Gap of an XYZ ferromagnet at its factorizing field on the star lattice 3.12.12

Spins ½ sit on the star lattice 3.12.12 (each site has 2 triangle bonds and 1 linking bond). H sums a term h over the bonds: P + 2Q on triangle bonds and 2P + 4Q on linking bonds, where P projects on |↑↑⟩ − 2|↓↓⟩ and Q on the singlet. Bound the least nonzero level Δ in the limit of large tori.

All bounds are rounded outwards (lower ones down, upper ones up). The percentage width comes from the printed bounds.

In Pauli matrices, h = 3/4 − (7/10)XX′ − (3/10)YY′ − (1/4)ZZ′ − (3/20)(Z + Z′) on triangle bonds and h = 3/2 − (7/5)XX′ − (3/5)YY′ − (1/2)ZZ′ − (3/10)(Z + Z′) on linking bonds. The two uniform products of |↑⟩ ± (√2/2)|↓⟩ have zero energy, and overlap by 1/3 per site.

Upper bounds. Call one ground state's spin 0 and the orthogonal spin 1. Then h on triangle bonds gives 01 the energy 7/5 and 11 the energy 1/5, with amplitude −3/5 for 01 ↔ 10 and −√2/5 for 01 ↔ 11; h on linking bonds gives 01 the energy 14/5 and 11 the energy 2/5, with amplitude −6/5 for 01 ↔ 10 and −2√2/5 for 01 ↔ 11. Waves of a few flips become orthogonal to both ground states on large tori. One flip spread evenly over all sites costs 2 × 4/5 + 1 × 8/5 = 16/5. The normalized uniform waves of one flip, two on triangle bonds and two on linking bonds have the matrix [[16/5,−2√2/5,−4/5], [−2√2/5,37/5,0], [−4/5,0,6]], whose lowest level gives Δ ≤ 2.93. Bloch waves of all configurations within 1, 2, 3, 4 moves of one flip (15, 41, 125, 389 per cell, 0.2 s) give 2.93, 2.86, 2.85, 2.84, and 85.6% of the best one's weight is on single flips. Allowing up to 5 moves gains nothing in the first 3 digits.

Lower bounds come from H² ≥ γH. In H², products of disjoint bonds are ≥ 0, and adjacent ones obey {h,h′} ≥ −c(h + h′), with c set by the worse parity sector of three spins:
linking then triangle, on ↓↑↑, ↑↓↑, ↑↑↓, ↓↓↓: h + h′ = [[11,−10,0,−2], [−10,15,−5,0], [0,−5,7,−4], [−2,0,−4,12]]/5, {h,h′} = [[20,−60,58,−36], [−60,100,−60,40], [58,−60,20,−36], [−36,40,−36,64]]/25, c = 0.8991 ≤ 0.9
triangle then triangle, on ↓↑↑, ↑↓↑, ↑↑↓, ↓↓↓: h + h′ = [[6,−5,0,−2], [−5,10,−5,0], [0,−5,6,−2], [−2,0,−2,8]]/5, {h,h′} = [[10,−30,29,−18], [−30,50,−30,20], [29,−30,10,−18], [−18,20,−18,32]]/25, c = 19/30
Also h ≤ h² ≤ 2h on triangle bonds and 2h ≤ h² ≤ 4h on linking bonds. So the weakest bonds, the triangle ones, are left with γ = 1 − 2 × 19/30 − 2 × 0.9 ≈ −2.1, which proves nothing.

Knabe's argument squares the star of bonds at each site, which counts each adjacent pair once and each h² twice. The star of 3 has gap ≥ 0.996. Then the weakest bonds, the linking ones, are left with γ = 0.996 + 0.996 − 4 ≈ −2.0, which proves nothing.
The triangles of bonds have gap 7/5. Square each instead, correct the count of h², and pay c for the adjacent pairs left over. Then the weakest bonds, the linking ones, are left with γ = 2 − 4 × 0.9 ≈ −1.6, which proves nothing.

A semidefinite program instead splits H² − γH, sharing out its nearby products and each P and Q among clusters so that every cluster's operator is ≥ 0:
clusters added | shapes so far | unknown weights | Δ ≥ | seconds
three connected sites | 2 | 6 | 0.641 | 0.03
a site with its neighbours and all their mutual bonds | 3 | 16 | 1.09 | 0.03
all connected sets of 4 | 5 | 28 | 1.12 | 0.04
all connected sets of 5 | 8 | 69 | 1.29 | 0.2
Without the products of disjoint bonds, the last row would give 0.996.

So 1.29 ≤ Δ ≤ 2.84, a width of 55% of the upper bound.